Eight bosons on Haldane's sphere at 2l = 6 with V₀ repulsion

N = 8 bosons share the 7 orbitals of one Landau level on a sphere, a finite shell with l = 3. That is the value 2l = N − 2 of the Moore–Read ν = 1 state. With n_m the number of pairs of angular momentum 2l − m (m even), and Haldane's pseudopotentials V_m as coefficients,
H = n₀.
Bound the ground-state energy E.

After allowing for any numerical error, bounds are rounded outwards (lower ones down, upper ones up), and the certificate's constant down. Gaps come from the printed numbers.

The 4 numbers n_m ≥ 0 sum to 28. Spread evenly over the pair states they give 13.00, the mean energy of all 3,003 states. The occupations 2004002 of the L_z orbitals give E ≤ 7.52. An unrestricted condensate (20 ms) gives E ≤ 8.73. The best vector in 151 occupation states (5 ms) gives E ≤ 5.17. Gaps to the best upper bound are given as shares of the 7.83 gained below that mean.

Minimizing ⟨H⟩ over mean n_m, under conditions that every state obeys, bounds E from below. The rank-k density multipole has the square G_k = 8 + 2 Σ R_k(m) n_m ≥ 0, where the 6j symbol in R_k(m) = 7(−1)^m{3 3 6−m; 3 3 k} makes it a polynomial in x = (6 − m)(7 − m)/24 − 1: R₁ = x, R₂ = (24 x² + x − 8)/15.
With G₁ alone, the minimum 0.72 has n₀ = 8/11 and n₂ = 300/11, where R₁ ≈ 0.750, −0.167 and G₁ = 0. Dually, with rounded multipliers, every V_m ≥ 0.1818 + 1.0909 R₁, and Σ R_k n_m ≥ −4, so E ≥ 28·0.1818 − 4·1.0909 ≥ 0.72.
With G₁ and G₂ alone, the minimum 4.36 has n₀ = 48/11, n₂ = 216/11 and n₆ = 4, where R₂ ≈ 0.417, −0.500, 1.000 and G₁ = G₂ = 0. Dually, again with rounded multipliers, every V_m ≥ 0.3116 + 0.7013 R₁ + 0.3896 R₂, so E ≥ 28·0.3116 − 4·1.0909 ≥ 4.36.
Each row gives the bound, and the multipole that its minimum violates most, both from unrounded n_m.
conditions | E ≥ | gap | worst multipole | time
G_k, k ≤ 1 | 0.72 | 57% | G₂ = −19 | <1 ms
G_k, k ≤ 2 | 4.36 | 10% | all ≥ 0 | <1 ms

A rounded certificate for the full linear program subtracts
0.351 G₁ + 0.195 G₂
from H, leaving the constant −4.3680 and pair energies ≥ 0.3110. So E ≥ 28·0.3110 − 4.3680 ≥ 4.34. The best trial state's excess of 0.83 over that sits, by unrounded values, in G₂ (64%) and n₄ (34%), with the other 2% in smaller terms. The unrounded certificate, which isn't printed, proves the stronger 4.36.

In all, 4.36 ≤ E ≤ 5.17, with the lower bound from the unrounded certificate.

The mean n_m at each optimum, and the structure factor from all the unrounded n_m (uncertified):
m | x | spread evenly | linear program | best trial
0 | 0.75 | 13.00 | 4.36 | 5.16
2 | −0.17 | 9.00 | 19.64 | 17.06
4 | −0.75 | 5.00 | 0 | 3.00
6 | −1.00 | 1.00 | 4.00 | 2.77
G_k/8 for k = 1, …, 6, linear program: 0, 0, 1.00, 4.45, 1.27, 2.22.
Best trial: 0.00, 0.34, 1.36, 3.47, 1.73, 2.20.

With the same H and other fluxes:
2l | E ≥ | E ≤
4 | 8.57 | 9.01
5 | 6.14 | 7.01
6 | 4.36 | 5.17
7 | 2.99 | 4.42
The cusp E(5) + E(7) − 2E(6) lies between −1.21 and 2.71, which leaves its sign open.